Lowest level of a polyomino of 15 squares with attractive walls

· · · A · ·
B C D E F G
· H I J K ·
L M · N O ·

In the union of these 15 unit squares, a particle has the energy ∫|∇ψ|² + ∮αψ², so that ∂ψ/∂n + αψ = 0 on the boundary. Here α = −1.5 on every wall. Bound the lowest eigenvalue λ, in the continuum. Then bound the probabilities of some well-occupied squares.

Bounds, including those on probabilities, are rounded outwards (lower ones down, upper ones up). Gaps and the probabilities' ranges come from the printed bounds.

A constant ψ gives λ ≤ (−1.5×24)/15 = −12/5. Along a straight run of squares, the energy per unit probability is at least the lowest level of an interval with the same length and end coefficients.

direction | runs | length | α at the ends | level ≥
along x | A | 1 | −1.5, −1.5 | −3.922
along x | BCDEFG | 6 | −1.5, −1.5 | −2.252
along x | HIJK | 4 | −1.5, −1.5 | −2.272
along x | LM, NO | 2 | −1.5, −1.5 | −2.631
along y | AEJN | 4 | −1.5, −1.5 | −2.272
along y | B, G, L | 1 | −1.5, −1.5 | −3.922
along y | CHM, FKO | 3 | −1.5, −1.5 | −2.344
along y | DI | 2 | −1.5, −1.5 | −2.631

No square's two runs are cheaper than L's, so slicing gives λ ≥ −6.553.

From above, try a piecewise bilinear ψ with these corner values:

 ·  ·  ·  0  0  ·  ·
 3  1  0  0  0  0  0
 4  1  0  0  0  0  0
20  3  1  0  0  0  ·
20  5  6  0  0  0  ·

Summed over A to O, ∫|∇ψ|² = (0 + 40 + 6 + 0 + 0 + 0 + 0 + 28 + 4 + 0 + 0 + 1546 + 84 + 0 + 0)/6 = 854/3 and ∫ψ² = (0 + 202 + 12 + 0 + 0 + 0 + 0 + 70 + 4 + 0 + 0 + 5956 + 546 + 0 + 0)/36 = 3395/18. The integral of ψ² is 2414/3 where α = −1.5. So λ ≤ −16602/3395 ≤ −4.890.

Hersch's method gives each shared edge its own number p, and adds p∫ψ² over that edge to the energy on one side and −p∫ψ² on the other, which changes nothing in total. Each square then separates into intervals with these Robin coefficients at their ends (α at walls), and λ is at least the lowest square's level. The table gives each interval's two coefficients and its ground state, with rounded constants and coordinates measured within the square, and adds up the exact levels, each rounded down.

square | x ends: ground state | y ends: ground state | level ≥
A | (−1.5, −1.5): cosh(1.98x − 0.99) | (1.5, −1.5): exp(1.5y) | −3.922 − 2.250 = −6.172
B | (−1.5, 1.5): exp(−1.5x) | (−1.5, −1.5): cosh(1.98y − 0.99) | −2.250 − 3.922 = −6.172
C | (−1.5, 1.5): exp(−1.5x) | (−1.4, −1.5): cosh(1.94y − 0.91) | −2.250 − 3.763 = −6.013
D | (−1.5, 1.5): exp(−1.5x) | (−1.5, −1.5): cosh(1.98y − 0.99) | −2.250 − 3.922 = −6.172
E | (−1.5, 1.4): cosh(1.51(1−x) + 1.7) | (−1.3, −1.5): cosh(1.90y − 0.84) | −2.267 − 3.620 = −5.887
F | (−1.4, −1.5): cosh(1.94x − 0.91) | (0.7, −1.5): cosh(1.55y + 0.49) | −3.763 − 2.409 = −6.172
G | (1.5, −1.5): exp(1.5x) | (−1.5, −1.5): cosh(1.98y − 0.99) | −2.250 − 3.922 = −6.172
H | (−1.5, 1.9): sinh(1.48(1−x) + 1.0) | (−1.9, 1.4): cosh(1.91(1−y) + 0.93) | −2.194 − 3.660 = −5.854
I | (−1.9, 2.8): sinh(1.88(1−x) + 0.82) | (−1.5, 1.5): exp(−1.5y) | −3.546 − 2.250 = −5.796
J | (−2.8, 1.9): cosh(2.80(1−x) + 0.82) | (1.4, 1.3): cos(1.48y − 0.76) | −7.863 + 2.187 = −5.676
K | (−1.9, −1.5): cosh(2.18(1−x) − 0.84) | (−0.5, −0.7): cosh(1.16y − 0.46) | −4.758 − 1.346 = −6.104
L | (−1.5, 1.5): exp(−1.5x) | (−1.5, −1.5): cosh(1.98y − 0.99) | −2.250 − 3.922 = −6.172
M | (−1.5, −1.5): cosh(1.98x − 0.99) | (−1.5, 1.9): sinh(1.48(1−y) + 1.0) | −3.922 − 2.194 = −6.116
N | (−1.5, 1.3): cosh(1.51(1−x) + 1.3) | (−1.5, −1.4): cosh(1.94(1−y) − 0.91) | −2.284 − 3.763 = −6.047
O | (−1.3, −1.5): cosh(1.90x − 0.84) | (−1.5, 0.5): cosh(1.57(1−y) + 0.33) | −3.620 − 2.462 = −6.082

Hence λ ≥ −6.172, set by A, B, D, F, G and L. Subdividing tightens this. Each row below uses the optimal p on its grid for the lower bound, and Rayleigh–Ritz with piecewise biquadratic functions for the upper one. Graded parts grow as 1:3:5:… from both ends.

parts per side | numbers p | functions | lower | upper | gap/(−upper) | time
1 | 18 | 85 | −6.167 | −6.092 | 1.2% | 8 ms
2 equal | 96 | 289 | −6.138 | −6.114 | 0.39% | 20 ms
4 graded | 432 | 1057 | −6.1251 | −6.1188 | 0.10% | 50 ms
8 graded | 1824 | 4033 | −6.1213 | −6.1196 | 0.028% | 0.2 s
16 graded | 7488 | 15745 | −6.12016 | −6.11975 | 0.0067% | 0.8 s

Add a potential ±v where the ground state has probability P. As a trial state it gives λ(±v) ≤ λ ± vP, so with λ ≤ −6.11975, Hersch's lower bounds on λ(+v) and λ(−v) confine P.

place | v | λ(+v) ≥ | λ(−v) ≥ | proved range of P | best trial state
L | 0.1 | −6.06961 | −6.21271 | 50.1% to 93.0% | 90.7%
M | 0.1 | −6.11397 | −6.12743 | 5.7% to 7.7% | 6.7%